Temple's bound for an excited level of the bare nuclei of BeH₂ with one electron, BeH₂⁵⁺

Nuclei 1–3, of charges 1, 4, 1, are fixed in the xy plane with R₁₂ = 2.5, R₂₃ = 2.5 and an angle of 120° at 2, which the x axis bisects. An electron in ℝ³, at distances r₁, r₂, r₃ from them, has H = −½Δ − 1/r₁ − 4/r₂ − 1/r₃ in atomic units. We enclose the lowest level E that transforms like y under C₂v, about the centroid, from a trial function's mean ⟨H⟩ and variance σ².

Bounds are rounded outwards (lower ones down, upper ones up), and gaps come from the printed numbers. Each basis's ⟨H⟩ and Eckart's numerator are rounded up, and ρ and Eckart's denominator down.

The point group C₂v makes the sites within {1,3} equivalent. The distances, which the sums use unrounded, are
site | to 1 | to 2 | to 3 | others' charge/distance, summed
1 | 0 | 2.5 | 4.33 | 1.83
2 | 2.5 | 0 | 2.5 | 0.800

All trial functions below have E's symmetry. If ρ is at most the next level of that symmetry, then ⟨(H−E)(H−ρ)⟩ ≥ 0, so E ≥ ⟨H⟩ − σ²/(ρ − ⟨H⟩) once ⟨H⟩ < ρ. Birman–Schwinger with N Sturmian shells on each of the 3 sites and a bounded tail certifies these floors under the first three such levels:
N | lowest | second | third | time
2 | −3.66 | −3.47 | −2.35 | 30 ms
4 | −3.06 | −2.28 | −1.66 | 30 ms
6 | −2.94 | −2.11 | −1.57 | 40 ms
8 | −2.91 | −2.07 | −1.56 | 80 ms
12 | −2.90 | −2.05 | −1.55 | 0.6 s
17 | −2.895 | −2.041 | −1.542 | 5.5 s
So take ρ = −2.05.

As a first trial function u, add up
10e^(−0.4rᵢ²) + 6e^(−2rᵢ²) + 4e^(−12rᵢ²) for i = 1, and its negative for i = 3.
With T = −½Δ and V = T − H, normalized u has ⟨T⟩ = 0.807, ⟨V⟩ = 3.039, ‖Tu‖² = 1.836, 2⟨Tu,Vu⟩ = 7.200 and ⟨V²⟩ = 10.809. So ⟨H⟩ is in [−2.233, −2.232] and σ² = ‖Hu‖² − ⟨H⟩² ≈ 1.836 − 7.200 + 10.809 − 4.983, from unrounded integrals, is at most 0.462, which gives E ≥ −2.233 − 0.462/0.182 ≥ −4.78.

Now give each site Gaussians with exponents 0.04×2.5ʲ, j = 0–32 for s, 0–16 for p, 0–7 for d and 2–5 for f, and keep their combinations of that symmetry; the interval integrals take 4.7 s. Temple uses the Ritz vector, and Lehmann's bound is Temple's maximized over the basis, which grows in j or in angular momentum, whichever gives the smaller σ². The split is the percentage of σ² within 0.06 of a site, from 0.06 to 0.6, and beyond 0.6 (uncertified).
basis | size | ⟨H⟩ | σ² ≤ | split | Temple | Lehmann | its gap/(−E)
s, j≤4 | 5 | −2.220 | 0.634 | 25/35/40 | −5.95 | −5.80 | 124%
s, j≤7 | 8 | −2.232 | 0.398 | 32/10/58 | −4.42 | −4.35 | 73%
sp, j≤7 | 32 | −2.8881 | 0.0605 | 44/32/24 | −2.961 | −2.942 | 1.9%
sp, j≤11 | 48 | −2.8882 | 0.0191 | 17/6/77 | −2.911 | −2.899 | 0.37%
spd, j≤11 | 80 | −2.89260 | 0.00554 | 64/4/32 | −2.8992 | −2.8961 | 0.12%
spd, j≤16 | 100 | −2.89260 | 0.00239 | 16/9/75 | −2.8955 | −2.8949 | 0.080%
spdf, j≤16 | 124 | −2.892821 | 0.00108 | 35/13/52 | −2.89411 | −2.89374 | 0.032%
spdf, j≤21 | 129 | −2.892821 | 0.000763 | 8/19/73 | −2.89373 | −2.89344 | 0.021%
spdf, j≤26 | 134 | −2.892821 | 0.000732 | 4/20/76 | −2.89369 | −2.89340 | 0.020%
spdf, j≤32 | 140 | −2.892821 | 0.000728 | 4/20/76 | −2.89369 | −2.89339 | 0.020%
In the last row Temple's bound is 0.000728/0.843 ≈ 0.00086 under ⟨H⟩, and beats the Sturmian floor −2.895.

Raising the top exponent from 24 to 954 divides σ² by 3.2 and lifts Temple's bound by 0.050, while the unrounded ⟨H⟩ moves by 0.0001. In the row sp, j≤11, Lehmann's vector cuts Temple's error, measured from −2.892821, 2.9-fold although only 90% of it is the wanted state; 10% is the last row's second Ritz state, at −2.04.

Leaving out some of the 140 functions moves the two unrounded bounds as follows:
left out | ⟨H⟩ rises by | Lehmann falls by
j>11 | 1.5×10⁻⁷ | 0.0014
exponents up to 0.1 | 3.6×10⁻⁶ | 3.2×10⁻⁵
p | 0.46 | 0.20
d | 0.0039 | 0.0029
f | 0.00022 | 0.0011
those on {1,3} | 0.015 | 0.0085
those on {2} | 0.25 | 0.084

The second level's floor from N = 2, −3.47, is under E itself and can't serve as ρ. With ρ = −2.28 from N = 4, Temple's last gap would be 0.0012 in place of 0.00086. Lehmann's method with two levels under ρ = −1.55 gives E ≥ −2.89317. Its floor for the second level of this symmetry, with the second Ritz value, puts that level in [−2.03840, −2.03803], which is [0.85442, 0.85514] above E. By Eckart's inequality, at most (⟨H⟩ − E)/(ρ − E) ≤ 0.00035/0.843 ≤ 0.00042 of the last Ritz vector's squared norm lies outside the true state. Altogether −2.89317 ≤ E ≤ −2.892821.